Stability against breakup of a biexciton with hole masses 3 and 1 and electron mass 10

Four point charges move in continuous three-dimensional space, with H = Σ pᵢ²/2mᵢ + Σᵢ<ⱼ qᵢqⱼ/rᵢⱼ and ħ = 1. Particles 1 to 4 have charges −1, −1, +1, +1 and masses 10, 10, 3, 1. E is the bottom of the spectrum, at zero total momentum, with identical particles symmetric in space. Labels such as 13 name groups of particles. Is there a bound state, and by how much?

All bounds are rounded outwards (lower ones down, upper ones up), with T and the required −V rounded up. Percentages come from the printed numbers and, except the first trial function's, are rounded down.

By the HVZ theorem the continuum starts at the lowest breakup into two fragments. A trial energy proves binding only against lower bounds on those. A fragment with no attraction counts as 0, and a pair with attraction −g/r and ν = 1/mᵢ + 1/mⱼ has −g²/(2ν). Triples are bounded below by a verified local energy (Barta) or by their pairs. Upper bounds come from Gaussians or from their own breakups. Rounded outwards:
13, 23: g = 1, ν = 13/30, energy [−1.15385, −1.15384]
14, 24: g = 1, ν = 1.1, energy [−0.45455, −0.45454]
123: [−1.23967, −1.23478], at least 7.0% below its pair 13
124: [−0.50327, −0.50179], at least 10% below its pair 14
134, 234: [−1.15558, −1.15384], not shown to be below its pair 13

The breakups, up to symmetry, are:
fragments | their charges | energy
13 + 24 | 0, 0 | [−1.60840, −1.60838]
123 + 4 | −1, +1 | [−1.23967, −1.23478]
134 + 2 | +1, −1 | [−1.15558, −1.15384]
124 + 3 | −1, +1 | [−0.50327, −0.50179]
12 + 34 | −2, +2 | 0
The lowest is 13 + 24.

A first trial function is exp(−Σ aᵢⱼrᵢⱼ²), with a₁₃ = a₂₃ = 0.66, a₁₄ = a₂₄ = 0.10 and the rest zero. Its kinetic energy is (3/2)Σaν ≈ (3/2)(2 × 0.66 × 13/30 + 2 × 0.10 × 1.1) ≈ 1.188. Each ⟨1/r⟩ is √(8/(πΩ)), where Ω is the pair's resistance in a network of conductances aᵢⱼ: Ω₁₂ = 2.632, Ω₁₃ = Ω₂₃ = 1.415, Ω₁₄ = Ω₂₄ = 5.658, Ω₃₄ = 5.758. The potential energy is 0.9836 − 2 × 1.342 − 2 × 0.6709 + 0.6650 ≈ −2.377. The total, about −1.189, is 26% short of −1.60840.

Sums of such Gaussians, symmetrized and with every aᵢⱼ locally optimized as a random search adds terms, under a growing cap on their widths, give in ball arithmetic the upper bounds U. Margins are relative, and rounded down.
Gaussians | U | margin below −1.60840 | seconds
1 | −1.402 | −12.9% | 0.02
3 | −1.594 | −0.896% | 0.07
8 | −1.671 | 3.89% | 0.3
20 | −1.69540 | 5.40% | 1.0
60 | −1.69990 | 5.68% | 2.5
200 | −1.70025 | 5.71% | 11

U first passes −1.60840 with eight Gaussians. The system is bound, by at least 0.0918. A separate splitting of H into triples gives E ≥ −1.9572, so the binding energy is at most 0.349.

In the last trial state (⟨1/r⟩ is rounded so as to raise the energy, and ⟨r⟩ is uncertified):
pairs | qᵢqⱼ | ⟨1/r⟩ | ⟨r⟩ | ⟨r⟩ of the pair alone
12 | +1 | 0.87921 | 1.40 | –
13, 23 | −1 | 1.6672 | 1.00 | 0.650
14, 24 | −1 | 0.79932 | 1.82 | 1.65
34 | +1 | 0.65346 | 2.03 | –
Its potential energy is thus V ≤ −3.4003, and its kinetic energy is found to be T ≤ 1.8259/m₁ + 1.8259/m₂ + 2.7257/m₃ + 0.42653/m₄. For other masses the same state, best dilated, gives E ≤ −V²/(4T). That proves binding if it's below each breakup whose fragments don't have opposite charges, since a 1/r tail binds any that do. For example:
change | T | E ≤ | those breakups ≥ | verdict
m₁ × 0.8 | 1.7460 | −1.6555 | −1.5983 (14 + 23) | bound
m₁ × 1.25 | 1.6638 | −1.7372 | −1.6643 (13 + 24) | bound
m₃ × 0.8 | 1.9275 | −1.4996 | −1.4223 (13 + 24) | bound
m₃ × 1.25 | 1.5186 | −1.9034 | −1.8182 (13 + 24) | bound
m₄ × 0.8 | 1.8070 | −1.5996 | −1.5243 (13 + 24) | bound
m₄ × 1.25 | 1.6150 | −1.7897 | −1.7095 (13 + 24) | bound
m₁ and m₂ × 0.8 | 1.7916 | −1.6133 | −1.5354 (13 + 24) | bound
m₁ and m₂ × 1.25 | 1.6273 | −1.7762 | −1.6727 (13 + 24) | bound
At the original masses it's enough that −V ≥ 3.3075 > √(4 × 1.7003 × 1.60840). The repulsions add up to at most 1.533 and can only raise thresholds, so they could all be 6.0% stronger.

Suppose that only one level of the trial state's symmetry lay below ρ = −1.60840, which isn't proved. With the state's variance of 0.0541 and ρ − U ≥ 0.0918, Temple's inequality would give E ≥ −1.700250 − 0.0541/0.0918 ≥ −2.290, no better than −1.9572. A further calculation, which weights the residual by the inverse kinetic energy (Lehmann and Goerisch), would give −1.700761. Without the hypothesis, this shows only that some level lies between that value and ρ.